Weighted clusters for the spin-1/2 ring-exchange model on the simple cubic lattice with third-neighbour bonds, J = (1, 0.6), K = 0.3

Spins 1/2 sit on the infinite simple cubic lattice with third-neighbour bonds. Its 3D cell has one site (A), and A(1,0,0) is A shifted by (1,0,0) cells. Each cell's seven bonds form two symmetry classes:
class 1, J₁ = 1: A–A(1,0,0), A–A(0,1,0), A–A(0,0,1) (first neighbours, making a connected net)
class 2, J₂ = 0.6: A–A(1,1,1), A–A(1,1,−1), A–A(1,−1,1), A–A(1,−1,−1) (third neighbours, making separate nets)
H = Σ J Sᵢ·Sⱼ + K Σ R counts each bond once, with K = 0.3 and ħ = 1. Each cell has a term R on the rings A–A(0,0,1)–A(0,1,1)–A(0,1,0), A–A(0,0,1)–A(1,0,1)–A(1,0,0) and A–A(0,1,0)–A(1,1,0)–A(1,0,0). It is the cyclic permutation of the four spins plus its inverse. Bound the ground-state energy per site, e.

Bounds are rounded outwards (lower ones down, upper ones up). Gaps and percentages come from the printed numbers.

Let c₁, c₂ be the means of ⟨S·S⟩ over each class and r that of ⟨R⟩ over the rings. Then e = 3c₁ + 2.4 c₂ + 0.9 r. One bond has S·S = −3/4, 1/4 at total spin 0, 1, with levels −0.75, 0.25 in class 1; −0.45, 0.15 in class 2. R lies between −2 and 2. Term by term, e ≥ −3 × 0.75 − 4 × 0.45 − 3 × 0.6 = −5.8500.

Any state bounds e from above. These repeat a unit along the given cell vectors, perhaps with commuting or disjoint gates on top, so that interval arithmetic can evaluate them on the infinite lattice.
optimized unit | repeated by | e ≤
two unentangled spins | (1,1,0) (1,0,1) (0,1,1) | −1.35 + 10⁻⁶
one 16-site cluster | (2,−2,0) (1,1,2) (1,1,−2) | −1.4132
one 16-site cluster joined by four 4-site gates | (2,−2,0) (1,1,2) (1,1,−2) | −1.4306

For Anderson's cluster bound, spread one cell's total couplings, 3 for c₁, 2.4 for c₂ and 0.9 for r, over the matching terms in a cluster, to make an operator W. Averaged over its symmetry copies, ⟨W⟩ = e in the ground state, so e ≥ λ for its lowest eigenvalue λ. The weights can be tuned, and other terms added with weights that cancel over equivalent places, since neither changes that average. These are six of 47 clusters tried with tuned weights, each the best trade-off of bound and simplicity in its size range, except V, picked as a weaker contrast:
I, a class-2 bond with five of its 26 neighbours: A, A(1,1,1), A(0,1,1), A(0,1,0), A(0,0,1), A(1,1,0), A(1,0,1)
II, a square with five of its 41 neighbours: A, A(1,0,0), A(0,1,1), A(−1,0,0), A(−1,1,1), A(0,1,0), A(0,0,1), A(−1,1,0), A(−1,0,1)
III, a square with seven of its 41 neighbours: A, A(1,0,0), A(0,1,1), A(−1,0,0), A(−1,1,1), A(0,1,0), A(0,0,1), A(−1,1,0), A(−1,0,1), A(1,1,0), A(1,0,1)
IV, a class-1 square with eight of its 40 neighbours: A, A(1,0,0), A(1,1,0), A(0,1,0), A(0,0,1), A(0,0,−1), A(1,0,1), A(1,0,−1), A(0,1,1), A(0,1,−1), A(1,1,1), A(1,1,−1)
V, a class-2 square with nine of its 45 neighbours: A, A(1,1,1), A(2,0,0), A(1,−1,−1), A(1,0,0), A(1,1,−1), A(1,−1,1), A(−1,0,0), A(3,0,0), A(1,1,0), A(1,−1,0), A(1,0,1), A(1,0,−1)
VI, a class-1 square with twelve of its 40 neighbours: A, A(1,0,0), A(1,1,0), A(0,1,0), A(0,1,1), A(0,1,−1), A(0,0,1), A(0,0,−1), A(1,1,1), A(1,1,−1), A(1,0,1), A(1,0,−1), A(−1,0,0), A(1,2,0), A(−1,1,0), A(0,2,0)

The table has certified lower bounds on e, with the number of free weights in brackets. The gap is from a row's best bound to the best trial state's energy, relative to 1.6556, that state's depth below the infinite-temperature energy 0.225.
cluster | sites | bonds by class | equal weights | tuned weights | added pair terms | added four-site terms | gap | seconds
I | 7 | 9+3 | −2.6975 | −2.6943 (1) | −2.6943 (3) | −2.6943 (13) | 76% | <0.1
II | 9 | 13+5 | −2.5221 | −2.3916 (13) | −2.3878 (21) | −2.0780 (142) | 39% | 2
III | 11 | 17+7 | −2.2523 | −2.0975 (17) | −2.0642 (32) | not run | 38% | 1
IV | 12 | 20+8 | −2.1105 | −2.0123 (4) | −1.9911 (6) | −1.9423 (32) | 31% | 2
V | 13 | 16+8 | −2.3914 | −2.2733 (3) | −2.1465 (9) | −1.9696 (37) | 33% | 5
VI | 16 | 26+16 | −2.0323 | −1.9028 (17) | −1.8634 (42) | not run | 26% | 67
On VI, tuned weights close 22% of the gap from −2.0323 and added pair terms 6.5%. The 12 sites of IV beat the 13 of V by 0.0273.

Number the sites of IV from 1 to 12. Each row's terms share its weight evenly.
for | terms | equal weight | mean in a ground state of that W | tuned weight
c₁ | 1–2, 1–4, 2–3, 3–4 | 0.6 | −0.225 | 1.2
c₁ | 1–5, 1–6, 2–7, 2–8, 3–11, 3–12, 4–9, 4–10 | 1.2 | −0.181 | 1.92
c₁ | 5–7, 5–9, 6–8, 6–10, 7–11, 8–12, 9–11, 10–12 | 1.2 | −0.248 | −0.12
c₂ | 1–11, 1–12, 2–9, 2–10, 3–5, 3–6, 4–7, 4–8 | 2.4 | −0.306 | 2.4
r | 1–4–3–2 | 9/110 | −0.934 | 0.07
r | 1–5–7–2, 1–5–9–4, 2–7–11–3, 4–9–11–3, 6–1–2–8, 6–1–4–10, 8–2–3–12, 10–4–3–12 | 36/55 | −0.672 | 0.8
r | 5–9–11–7, 6–10–12–8 | 9/55 | −1.283 | 0.03
Equal weights let r be −1.283 on 5–9–11–7 but −0.672 on the equivalent 1–5–7–2. Tuning gives these two terms the weights 0.015 and 0.10, and both means become −0.546 in a mixture of the tuned W's lowest states. For total Sᶻ = 0, 1, 2, 3, 4, W's lowest levels are −2.0128, −2.0128, −1.9305, −1.7832, −1.2154, and no other sector goes below the least of them. With these rounded weights, interval Cholesky factorization proves W ≥ −2.0128, so e ≥ −2.0128. The table's −2.0123 comes from a separate certificate, with the weights tuned to seven decimals.

That optimum still tells apart operators that the lattice makes equivalent. Added terms equalize the set below.
added terms | mean beforehand | weight
S·S on 1–3, 2–4 | 0.148 | −0.82
S·S on 1–7, 1–8, 1–9, 1–10, 2–5, 2–6, 2–11, 2–12, 3–7, 3–8, 3–9, 3–10, 4–5, 4–6, 4–11, 4–12 | 0.170 | 0.35
S·S on 5–11, 6–12, 7–9, 8–10 | 0.194 | 0.47
The seven earlier weights are now 1.12, 1.8, 0.08, 2.4, 0.05, 0.82, 0.03. With this rounding, W ≥ −1.9919, so e ≥ −1.9919, a gain of 0.0209. The table's −1.9911 comes from a separate certificate, with the weights tuned to seven decimals.

The best lower bound is the table's entry for VI with added pair terms, whose certificate isn't printed. So −1.8634 ≤ e ≤ −1.4306, which is 0.0806 to 0.5134 below the unentangled state's −1.35. Diagonalizing 15 sites with periods (2,0,−1) (1,0,2) (0,3,0) gives an uncertified −1.0475, which the upper bound rules out for the infinite lattice.
uncertified mean | optimum of cluster VI | best trial state | difference × coefficient in e
c₁ | −0.2414 | −0.2717 | −0.0909
c₂ | −0.3215 | −0.2437 | 0.1867
r | −0.4083 | −0.0343 | 0.3366
The last column adds up to 0.4324, which differs from cluster VI's gap of 0.4328 owing to rounding.

Retuning cluster IV, without added terms, at other values of K gives these bounds, beside its uncertified means:
K | e ≥ | c₁ | c₂ | r
−0.3 | −2.0938 | −0.33 | −0.27 | 0.52
−0.1 | −1.8637 | −0.32 | −0.35 | 0.23
0.1 | −1.8281 | −0.29 | −0.38 | −0.10
0.5 | −2.4568 | −0.19 | −0.18 | −0.98
0.7 | −3.0997 | −0.16 | −0.11 | −1.12
1.1 | −4.4858 | −0.15 | −0.07 | −1.17
Used as a trial state at another K, the original ground state has energy e + (3r)(K − 0.3), which can't be below that row's bound. Since e ≤ −1.4306, K = 1.1 gives r ≥ (−4.4858 + 1.4306)/2.4 ≥ −1.273 and K = −0.1 gives r ≤ (−1.8637 + 1.4306)/(−1.2) ≤ 0.361.